Bounds on the width of the lowest band of a planar rotor in the potential 10 cos φ + 5 cos 2φ + 6 cos 3φ

A planar rotor has H = (n − g)² + V in units of its rotational constant, with V = 10 cos φ + 5 cos 2φ + 6 cos 3φ and n = −i d/dφ on functions of period 2π. A flux of g quanta threads its ring. V has a local minimum of −11.0 at φ = π; local minima of −6.02 at φ ≈ ±1.35; local maxima of −1.50 at φ ≈ ±2.09; a local maximum of 21.0 at φ = 0. Bound the width of the lowest band, Δ, which is the ground energy at g = ½ minus that at g = 0.

Bounds, including derived ones, are rounded outwards (lower ones down, upper ones up). The relative width of Δ's interval comes from the printed numbers.

Gauging g away makes ψ periodic at g = 0 and antiperiodic at g = ½. Let E₀ be the lowest periodic level, and E₊ and E₋ the lowest even and odd antiperiodic ones, so that Δ = min(E₊, E₋) − E₀. In z = cos φ, V = 24z³ + 10z² − 8z − 5. Each of these states has the sign of a known function G, so μₜ = ∫zᵗ Gψ dφ are moments of a positive measure (Handy and Bessis). Write (H − E)Gh = GR, with primes for d/dz. Then ∫GRψ = 0 for h = zᵗ is their recursion, and their Hankel minors are nonnegative.
For E₀, with G = 1 and μ₀ = 1:
  R = (z² − 1)h″ + zh′ + (24z³ + 10z² − 8z − 5 − E)h
  24μₜ₊₃ + 10μₜ₊₂ − 8μₜ₊₁ + [(t² − 5) − E]μₜ − t(t − 1)μₜ₋₂ = 0
  μ₃ = (5 + E + 8μ₁ − 10μ₂)/24
  μ₄ = (−25 − 5E + 8μ₁ + 12Eμ₁ + 146μ₂)/288
  μ₅ = (653 + 73E + 344μ₁ − 60Eμ₁ − 1066μ₂ + 144Eμ₂)/3456
  μ₂μ₄ − μ₃² = (−25 − 10E − E² − 80μ₁ − 16Eμ₁ + 50μ₂ + 10Eμ₂ − 64μ₁² + 176μ₁μ₂ + 24Eμ₁μ₂ + 192μ₂²)/576 ≥ 0
For E₊, with G = cos(φ/2) and μ₀ = 1:
  R = (z² − 1)h″ + (2z − 1)h′ + (24z³ + 10z² − 8z − 4.75 − E)h
  24μₜ₊₃ + 10μₜ₊₂ − 8μₜ₊₁ + [0.25(4t² + 4t − 19) − E]μₜ − tμₜ₋₁ − t(t − 1)μₜ₋₂ = 0
  μ₃ = (19 + 4E + 32μ₁ − 40μ₂)/96
  μ₄ = (−47 − 20E − 28μ₁ + 48Eμ₁ + 584μ₂)/1152
  μ₅ = (2299 + 292E + 2828μ₁ − 240Eμ₁ − 5560μ₂ + 576Eμ₂)/13824
For E₋, with G = sin(φ/2) and μ₀ = 1:
  R = (z² − 1)h″ + (2z + 1)h′ + (24z³ + 10z² − 8z − 4.75 − E)h
  24μₜ₊₃ + 10μₜ₊₂ − 8μₜ₊₁ + [0.25(4t² + 4t − 19) − E]μₜ + tμₜ₋₁ − t(t − 1)μₜ₋₂ = 0
  μ₃ = (19 + 4E + 32μ₁ − 40μ₂)/96
  μ₄ = (−143 − 20E − 28μ₁ + 48Eμ₁ + 584μ₂)/1152
  μ₅ = (2779 + 292E + 524μ₁ − 240Eμ₁ − 5560μ₂ + 576Eμ₂)/13824

An h with R > 0 contradicts this, and so excludes E. For G = 1 and E = −6.5,
  h = z⁵ − 0.6z³ − 0.4z² + 0.5z + 0.2
  h′ = 5z⁴ − 1.8z² − 0.8z + 0.5
  h″ = 20z³ − 3.6z − 0.8
  R = 24z⁸ + 10z⁷ − 22.4z⁶ + 10.9z⁵ + 12.8z⁴ − 13.3z³ − 4.2z² + 3.25z + 1.1
R is positive for −1 < z < 1, with minimum 0.053 at z ≈ −0.924. Here h changes sign at z ≈ −0.344. Kept only where h < 0, so that hR < 0, the test function is a trial state of energy below E, so E₀ < −6.5.
For G = sin(φ/2) and E = −7.4,
  h = −z⁵ + 0.4z³ + z² + 0.7z + 0.61
  h′ = −5z⁴ + 1.2z² + 2z + 0.7
  h″ = −20z³ + 2.4z + 2
  R = −24z⁸ − 10z⁷ + 17.6z⁶ − 4.65z⁵ + 18.6z⁴ + 39.5z³ + 10.35z² − 2.025z + 0.3165
R is positive for −1 < z < 1, with minimum 0.014 at z ≈ −0.708. As h > 0 too, the local energy E + R/h exceeds E, and E₋ > −7.4 (Barta).
The table has the best bounds found as more moments are used, each with an exactly checked h. Diagonalization guides the search for E.

moments up to | E₀ | E₊ | E₋ | Δ | seconds
z⁴ | [−10.6, −1.1] | [−9.4, 0.3] | [−10.3, −1.1] | ≤ 9.5 | 0.1
z⁶ | [−8.3, −3.5] | [−5.0, 0.2] | [−8.1, −3.9] | ≤ 4.4 | 0.1
z⁸ | [−7.43, −6.63] | [−2.98, −2.21] | [−7.31, −6.76] | ≤ 0.67 | 0.1
z¹⁰ | [−7.09, −6.96] | [−2.559, −2.502] | [−7.062, −6.992] | ≤ 0.098 | 0.1
z¹² | [−7.032, −7.018] | [−2.540, −2.510] | [−7.0287, −7.0216] | ≤ 0.0104 | 0.2
z¹⁶ | [−7.024932, −7.024864] | [−2.52350, −2.52337] | [−7.024911, −7.024878] | ≤ 0.000054 | 0.3
z²⁰ | [−7.02489773, −7.02489755] | [−2.52343312, −2.52343281] | [−7.024893699, −7.024893621] | [0.000003851, 0.000004109] | 0.5
z²⁴ | [−7.02489764090, −7.02489764064] | [−2.52343297112, −2.52343297079] | [−7.02489365843, −7.02489365830] | [0.00000398221, 0.00000398260] | 0.6

The last interval for Δ has a width of 9.8×10⁻⁵ times its midpoint. At g = ½ the ground state is odd about φ = 0 in this gauge, and the first excitation energy lies in [4.50146068718, 4.50146068764].

The same method gives Δ as the moment of inertia is scaled, with V and the unit of energy kept. The factors 2 and 3 were not tried, as diagonalization gives too small a Δ there.

factor | Δ
0.5 | [0.000766116, 0.000766132]
1 | [0.00000398221, 0.00000398260]